Euler–Rayleigh sums for a confined well on the half-line

(a) A particle on the half-line is kept in 0 < x < 1, with ψ(0) = 0 and ψ = 0 at x = 1. It has H = p² − λv, with ħ = 1 and v = x². Enclose the coupling λ₁ above which it has a negative level. Also bound the next such coupling λ₂ with the same symmetry.
(b) As in (a), with v = x³.
(c) As in (a), with v = x⁴.

Bounds are rounded outwards (lower ones down, upper ones up). Gaps and percentages come from the rounded numbers as printed.

(a) Writing ψ = xf(x) makes f a radial function in 3 dimensions, with ∇²f = f″ + 2f′/x and weight x². The wall sets f(1) = 0. The regular solution of −∇²f = λvf is Σ(−λ)ᵏfₖ, with f₀ = 1, and each xⁿ in vfₖ puts xⁿ⁺²/((n + 2)(n + 3)) into fₖ₊₁. With cₖ = fₖ(1), Σ(−λ)ᵏcₖ is entire of order ½ and equals Π(1 − λ/λⱼ). Newton's identities give sₖ = Σλⱼ⁻ᵏ, and sₖ^(−1/k) < λ₁ < sₖ₋₁/sₖ.

Order 1:
  f₁ = x⁴/20
  c₁ = 1/20
  s₁ = c₁ = 1/20
so λ₁ ≥ 20.

Order 2:
  f₂ = x⁸/1440
  c₂ = 1/1440
  s₂ = c₁s₁ − 2c₂ = 1/400 − 1/720 = 1/900
so λ₁ ≥ 30 and λ₁ ≤ 45.

Order 3:
  f₃ = x¹²/224640
  c₃ = 1/224640
  s₃ = c₁s₂ − c₂s₁ + 3c₃ = 1/18000 − 1/28800 + 1/74880 = 1/29250
so λ₁ ≥ 30.81 and λ₁ ≤ 32.5.

Order 4:
  f₄ = x¹⁶/61102080
  c₄ = 1/61102080
  s₄ = c₁s₃ − c₂s₂ + c₃s₁ − 4c₄ = 1/585000 − 1/1296000 + 1/4492800 − 1/15275520 = 49/44752500
so λ₁ ≥ 30.914 and λ₁ ≤ 31.225.

So 30.914 ≤ λ₁ ≤ 31.225, a gap of 1.0% of λ₁ itself. Numerically (uncertified) λ₁ ≈ 30.9333. On the same scale the lower bounds 20.000, 30.000, 30.810 and 30.914 miss it by 35%, 3.0%, 0.40% and 0.062%, and the upper bounds 45.000, 32.500 and 31.225 by 45%, 5.1% and 0.94%.

Removing the first term from s₂, which works best, gives λ₂ ≥ (1/900 − 1/31.225²)^(−1/2) ≥ 108.1, against about 139.5 (uncertified).

(b) Order 1:
  f₁ = x⁵/30
  c₁ = 1/30
  s₁ = c₁ = 1/30
so λ₁ ≥ 30.

Order 2:
  f₂ = x¹⁰/3300
  c₂ = 1/3300
  s₂ = c₁s₁ − 2c₂ = 1/900 − 1/1650 = 1/1980
so λ₁ ≥ 44.4 and λ₁ ≤ 66.

Order 3:
  f₃ = x¹⁵/792000
  c₃ = 1/792000
  s₃ = c₁s₂ − c₂s₁ + 3c₃ = 1/59400 − 1/99000 + 1/264000 = 1/95040
so λ₁ ≥ 45.63 and λ₁ ≤ 48.

Order 4:
  f₄ = x²⁰/332640000
  c₄ = 1/332640000
  s₄ = c₁s₃ − c₂s₂ + c₃s₁ − 4c₄ = 1/2851200 − 1/6534000 + 1/23760000 − 1/83160000 = 1/4390848
so λ₁ ≥ 45.775 and λ₁ ≤ 46.2.

So 45.775 ≤ λ₁ ≤ 46.200, a gap of 0.93% of λ₁ itself. Numerically (uncertified) λ₁ ≈ 45.8015. On the same scale the lower bounds 30.000, 44.400, 45.630 and 45.775 miss it by 34%, 3.1%, 0.37% and 0.058%, and the upper bounds 66.000, 48.000 and 46.200 by 44%, 4.8% and 0.87%.

Removing the first term from s₂, which works best, gives λ₂ ≥ (1/1980 − 1/46.2²)^(−1/2) ≥ 165.4, against about 212.4 (uncertified).

(c) Order 1:
  f₁ = x⁶/42
  c₁ = 1/42
  s₁ = c₁ = 1/42
so λ₁ ≥ 42.

Order 2:
  f₂ = x¹²/6552
  c₂ = 1/6552
  s₂ = c₁s₁ − 2c₂ = 1/1764 − 1/3276 = 1/3822
so λ₁ ≥ 61.8 and λ₁ ≤ 91.

Order 3:
  f₃ = x¹⁸/2240784
  c₃ = 1/2240784
  s₃ = c₁s₂ − c₂s₁ + 3c₃ = 1/160524 − 1/275184 + 1/746928 = 1/254163
so λ₁ ≥ 63.34 and λ₁ ≤ 66.5.

Order 4:
  f₄ = x²⁴/1344470400
  c₄ = 1/1344470400
  s₄ = c₁s₃ − c₂s₂ + c₃s₁ − 4c₄ = 1/10674846 − 1/25041744 + 1/94112928 − 1/336117600 = 71/1156441650
so λ₁ ≥ 63.528 and λ₁ ≤ 64.085.

So 63.528 ≤ λ₁ ≤ 64.085, a gap of 0.88% of λ₁ itself. Numerically (uncertified) λ₁ ≈ 63.5610. On the same scale the lower bounds 42.000, 61.800, 63.340 and 63.528 miss it by 34%, 2.8%, 0.35% and 0.052%, and the upper bounds 91.000, 66.500 and 64.085 by 43%, 4.6% and 0.82%.

Removing the first term from s₂, which works best, gives λ₂ ≥ (1/3822 − 1/64.085²)^(−1/2) ≥ 234.7, against about 300.5 (uncertified).